Inner projections for two electrons on a ring, with truncated Coulomb repulsion

Two spin-polarized electrons on a ring have H = ½(p₁² + p₂²) + V, with V = 8/(1 + r) along the chord r, for unit radius. E is the lowest level with total angular momentum 1.

Bounds are rounded outwards (lower ones down, upper ones up). Gaps come from the printed numbers.

Write the state as f(r) times the free state with momenta 0 and 1. On f, H = 1/2 + K + V, and means ⟨…⟩ have the weight r²/(4 − r²)^(1/2) on [0, 2]. Here Krᵏ = ¼k(k + 2) rᵏ − k(k + 1) rᵏ⁻², so Kr² = −6 + 2r² and Kr³ = −12r + (15/4)r³. Its levels are 0, 2, 6, 12, … ⟨Krᵏ⟩ = 0 and ⟨r⟩ = μ = (16/3)/π ≈ 1.697653 give ⟨r²⟩ = 3, ⟨r³⟩ = (16/5)μ, ⟨r⁴⟩ = 10, ⟨r⁵⟩ = (384/35)μ, ⟨r⁶⟩ = 35 and ⟨r⁷⟩ = (4096/105)μ.

Schwarz's inequality gives V ≥ |g⟩⟨g|/⟨g²/V⟩ for any g. Choosing g = (K − ε)f makes this weaker repulsion solvable: it lifts as many of K's levels above ε as the quadratic form G = ⟨fg⟩ + ⟨g²/V⟩ has negative directions. Try f = 1, with Kf = 0 and 1/V = (1 + r)/8:
⟨(1 + r)f²⟩ = ⟨1 + r⟩ = 1 + μ.
So G ≈ 0.33721ε² − ε, negative from 0 to 2.966. K's next level is 2, so this proves only E − 1/2 ≥ 2.

At ε = 2.945, two levels must be lifted:
f = 1 − 0.25r² − 0.033r³
g = −1.445 + 0.396r + 0.23625r² − 0.026565r³
⟨fg⟩ ≈ −0.1154
⟨g²/V⟩ ≈ 0.03596;
f = 1 + 0.51r² − 0.052r³
g = −6.005 + 0.624r − 0.48195r² − 0.04186r³
⟨fg⟩ ≈ ⟨−6.005 + 0.624r − 3.5445r² + 0.58864r³ − 0.278243r⁴ + 0.0037128r⁵ + 0.00217672r⁶⟩ ≈ −15.0185
⟨g²/V⟩ ≈ ⟨4.5075 + 3.57072r − 0.164581r² + 0.759858r³ + 0.0101624r⁴ + 0.0275479r⁵ + 0.00526264r⁶ + 0.000219032r⁷⟩ ≈ 15.0169.
G ≈ [[−0.07944, −0.000140], [−0.000140, −0.0016]] is negative definite, so E − 1/2 ≥ 2.945. Bazley's projection on 1, 2, 4, 8 and 16 of K's eigenfunctions gives 2.000, 2.94509, 2.945310, 2.9453544 and 2.94535740.

Building f from the first n of 1, r², r³, …, with Rayleigh–Ritz in the same, encloses E − 1/2. Gaps are relative to V's shift of this level, about 2.95.
n | lower | upper | gap | time
2 | 2.94509 | 2.94563 | 0.018% | 9 ms
3 | 2.945292 | 2.945383 | 0.0031% | 10 ms
4 | 2.945348 | 2.945360 | 0.00041% | 20 ms
6 | 2.94535739 | 2.94535754 | 5.1×10⁻⁶% | 30 ms
8 | 2.9453575194 | 2.9453575209 | 5.1×10⁻⁸% | 40 ms
So 3.4453575194 ≤ E ≤ 3.4453575209.